A two-dimensional donor in a disc with a magnetic field and a flux line: local-energy bounds

In effective atomic units, H = ½(−i∇ + A)² − 2/r acts in the 2D continuum region r < 3, with ψ = 0 at r = 3. The vector potential A_φ = ½r + (1/3)/r describes a uniform field B = 1 and a line of 1/3 flux quanta at the centre. States go as e^(imφ). The wave function is regular at r = 0. Bound E, the lowest level with m = 1, from both sides. Levels are counted within that sector.

Bounds, including intermediate ones, are rounded outwards (lower ones down, upper ones up). Gaps and shortfalls come from the printed numbers.

Here ½(m/r + A_φ)² = (8/9)/r² + 2/3 + 0.125r², so the kinetic energy has angular momentum 4/3. The terms 2/3 + 0.125r² are at least 2/3. Removing the wall at r = 3 lowers every level, to the Coulomb level n = 4/3 + 1/2 = 11/6, so E ≥ −2²/(2·(11/6)²) + 2/3 ≥ 0.07162. A share 0.77 of the kinetic energy holds −2/r above its level n = 11/6, −(72/121)/0.77. The other 0.23 sees the empty cavity, whose lowest level exceeds 1.015, so E ≥ 0.23·1.015 − (72/121)/0.77 + 2/3 ≥ 0.1273. The tangent 2/r ≤ (247/288)/r² + 288/247 turns the empty cavity's Bessel order 4/3 into 1/4. That function's first positive zero exceeds 2.78, so E ≥ 2.78²/18 − 288/247 + 2/3 ≥ −0.06997.

Put r = 3x and write the radial function as r^(4/3) f(x). On 0 < x < 1,
  Hf = [−12x f″ − 44f′ − (144 − 144x − 243x³)f]/(216x).
The boundary condition is f(1) = 0. If f > 0 inside, E lies between the extremes of the local energy e = Hf/f (Barta). For e to stay finite, f needs f′(0) = −(36/11)f(0) (the cusp) and f″(1) = −(11/3)f′(1).

For f = a₀ + a₁x + a₂x² + a₃x³ that means 36a₀ + 11a₁ = 0, a₀ + a₁ + a₂ + a₃ = 0 and 11a₁ + 28a₂ + 51a₃ = 0, so f = 253 − 828x + 879x² − 304x³ = (1 − x)(253 − 575x + 304x²). It has a zero between 0 and 3/4, since f(3/4) = −29/16, and gives no bound.

Degree 4 allows:
  f = (1 − x)(88 − 200x + 165x² − 47x³) = 88 − 288x + 365x² − 212x³ + 47x⁴,
  f′ = −288 + 730x − 636x² + 188x³,
  f″ = 730 − 1272x + 564x²,
  216x·Hf = 13264x − 50784x² + 89432x³ − 107280x⁴ + 95463x⁵ − 51516x⁶ + 11421x⁷,
  e = (13264 − 37520x + 51912x² − 55368x³ + 40095x⁴ − 11421x⁵)/(19008 − 43200x + 35640x² − 10152x³).
Expand both polynomials in x^j(1 − x)^(5 − j):
j | numerator | denominator | ratio
0 | 13264 | 19008 | 0.698
1 | 28800 | 51840 | 0.556
2 | 34472 | 52920 | 0.651
3 | 7888 | 27648 | 0.285
4 | 1335 | 8856 | 0.151
5 | 962 | 1296 | 0.742
The denominators are positive, so f has no other zero and e is a weighted mean of the ratios. Rows 4 and 5, rounded outwards, prove 0.150 ≤ E ≤ 0.743. Subdivision sharpens that to 0.389 ≤ E ≤ 0.743, with e least near x = 0.79.

Degree 5 does better:
  f = (1 − x)(77 − 175x + 160x² − 68x³ + 12x⁴) = 77 − 252x + 335x² − 228x³ + 80x⁴ − 12x⁵,
  f′ = −252 + 670x − 684x² + 320x³ − 60x⁴,
  f″ = 670 − 1368x + 960x² − 240x³,
  216x·Hf = 9856x − 38016x² + 74183x³ − 100068x⁴ + 94653x⁵ − 57132x⁶ + 19440x⁷ − 2916x⁸,
  e = (9856 − 28160x + 46023x² − 54045x³ + 40608x⁴ − 16524x⁵ + 2916x⁶)/(16632 − 37800x + 34560x² − 14688x³ + 2592x⁴).
Expand both polynomials in x^j(1 − x)^(6 − j):
j | numerator | denominator | ratio
0 | 9856 | 16632 | 0.593
1 | 30976 | 61992 | 0.500
2 | 53063 | 95040 | 0.558
3 | 45567 | 78192 | 0.583
4 | 20851 | 37368 | 0.558
5 | 4985 | 10152 | 0.491
6 | 674 | 1296 | 0.520
Rows 5 and 0 prove 0.491 ≤ E ≤ 0.593. Subdivision sharpens that to 0.514 ≤ E ≤ 0.593, with e least near x = 0.95.

The next level in the sector is Δ ≈ 1.94 higher. Polynomials fitted to flatten e about a numerical solution's energy, checked exactly, give:
degree | lower | upper | gap/Δ | seconds
5 | 0.537 | 0.581 | 0.023 | 0.01
7 | 0.5443 | 0.5534 | 0.0047 | 0.01
9 | 0.548861 | 0.548905 | 2.3e-5 | 0.02
11 | 0.5488801 | 0.5488851 | 2.6e-6 | 0.02
14 | 0.5488825721 | 0.5488825759 | 2.0e-9 | 0.03

At E ≈ 0.5489 the eigenfunction's series begins 1 − 3.27x + 4.43x² − 3.54x³ + 2.70x⁴ − 2.77x⁵, and f/77 begins 1 − 3.27x + 4.35x² − 2.96x³ + 1.04x⁴ − 0.156x⁵. The printed f of degree 5 has ⟨r⟩ ≈ 1.361, against 1.362 for the eigenfunction (both uncertified). Its bounds are 0.041 Δ apart, while its mean energy is only 2.3e-6 Δ above E (from unrounded values). The comparison bounds fall short of the best upper bound by 0.25 Δ (free atom), 0.22 Δ (shared kinetic energy) and 0.32 Δ (inverse-square tangent).

The sector's lowest level of H + g/r is concave in g, with slope ⟨1/r⟩. Local-energy bounds put it above 0.6351 at g = 0.1, above 0.4612 at g = −0.1 and below 0.5489 at g = 0. The two chords give 0.862 ≤ ⟨1/r⟩ ≤ 0.877.